Temple and Schur bounds for Mn₄ as a three-armed star

Site 1 is Mn³⁺ (s = 2); sites 2, 3, 4 are Mn⁴⁺ (s = 3/2). H = Σ J Sᵢ·Sⱼ over 3 bonds (model values, cm⁻¹):
J = 60 on 1–2
J = 50 on 1–3
J = 40 on 1–4
Bound E(S), the lowest energy of total spin S, and find the ground state's spin.

Bounds are rounded outwards (lower ones down, upper ones up), and the squared elements w and the terms of Schur's sum are rounded up. Errors and differences come from the printed numbers.

With S(…) summing spins, H is H₀ = 50 S₁·S(2,3,4) plus V = 10 S₁·S₂ − 10 S₁·S₄. If S(2,4) and S(2,3,4) have spins a and b, H₀ has Kambe's levels ε = −25 b(b+1) + 25 S(S+1) − 150. Piece by piece,
  10 S₁·S₂ ≥ −10×(3/2)×(2 + 1) = −45
  −10 S₁·S₄ ≥ −10×2×(3/2) = −30
So V ≥ −45 − 30 = −75.

By Weyl, a sector's nth level is at least its nth ε − 75; ρ is this bound for n = 2. Its first Kambe state has ⟨H⟩ = η ≥ E, where each bond of V adds J × projection factors × the dot product of the groups it joins. V's squared elements w to other states follow from 6j symbols, and only nonzero ones are listed. Temple gives E ≥ η − Σw/(ρ − η) if η < ρ. The Schur complement gives E ≥ L if L < ρ and Σ w/(ε − 75 − L) ≤ η − L.

S = 5/2, 12 multiplets: (a, b) = (3, 9/2) at ε = −550, (2, 7/2) at −325, (3, 7/2) at −325, (1, 5/2) at −150, …
  η = −550 + 10×(1/3)×(−11) − 10×(1/3)×(−11) = −550, and ρ = −400.
  To (2, 7/2) at −325: w = (10 + 10)²×25/24 < 416.67
  Temple: E ≥ −550 − 416.67/150 ≥ −552.78.
  Schur: L = −552.73 works, as 416.67/152.73 ≤ 2.7282 ≤ 2.73.

S = 3/2, 11 multiplets: (a, b) = (2, 7/2) at ε = −450, (3, 7/2) at −450, (1, 5/2) at −275, (2, 5/2) at −275, …
  η = −450 + 10×(2/7)×(−9) − 10×(2/7)×(−9) = −450. The lowest ε is degenerate, so Weyl's E ≥ −525 stands.

S = 7/2, 10 multiplets: (a, b) = (3, 9/2) at ε = −375, (2, 7/2) at −150, (3, 7/2) at −150, (1, 5/2) at 25, …
  η = −375 + 10×(1/3)×(−15/2) − 10×(1/3)×(−15/2) = −375, and ρ = −225.
  To (2, 7/2) at −150: w = (10 + 10)²×33/16 = 825
  Temple: E ≥ −375 − 825/150 ≥ −380.50.
  Schur: L = −380.32 works, as 825/155.32 ≤ 5.312 ≤ 5.32.

Diagonalization certifies −551.86651 ≤ E(5/2) ≤ −551.86650. Errors from that upper end, relative to η − E ≈ −550 + 551.8665 = 1.8665, with Schur and Ritz keeping the lowest Kambe states exactly:
  Weyl: ≥ −625 (3918%)
  Temple: ≥ −552.78 (49%)
  1 state: ≥ −552.73 (46%), ≤ −550 (100%)
  3 states: ≥ −551.8721 (0.30%), ≤ −551.840 (1.4%)
  6 states: ≥ −551.86654 (<0.01%), ≤ −551.86626 (0.013%)
Second-order perturbation theory, −550 − 416.67/225 ≈ −551.852, is too high by 0.78% of η − E.

For other spins Weyl gives E(1/2) ≥ −425 from (1, 5/2), E(9/2) ≥ −225 from (3, 9/2), E(11/2) ≥ 50 from (3, 9/2), and no less for the rest. So S = 5/2 is lowest, by between −525 + 551.8665 = 26.8665 and −450 + 551.86651 = 101.86651 cm⁻¹.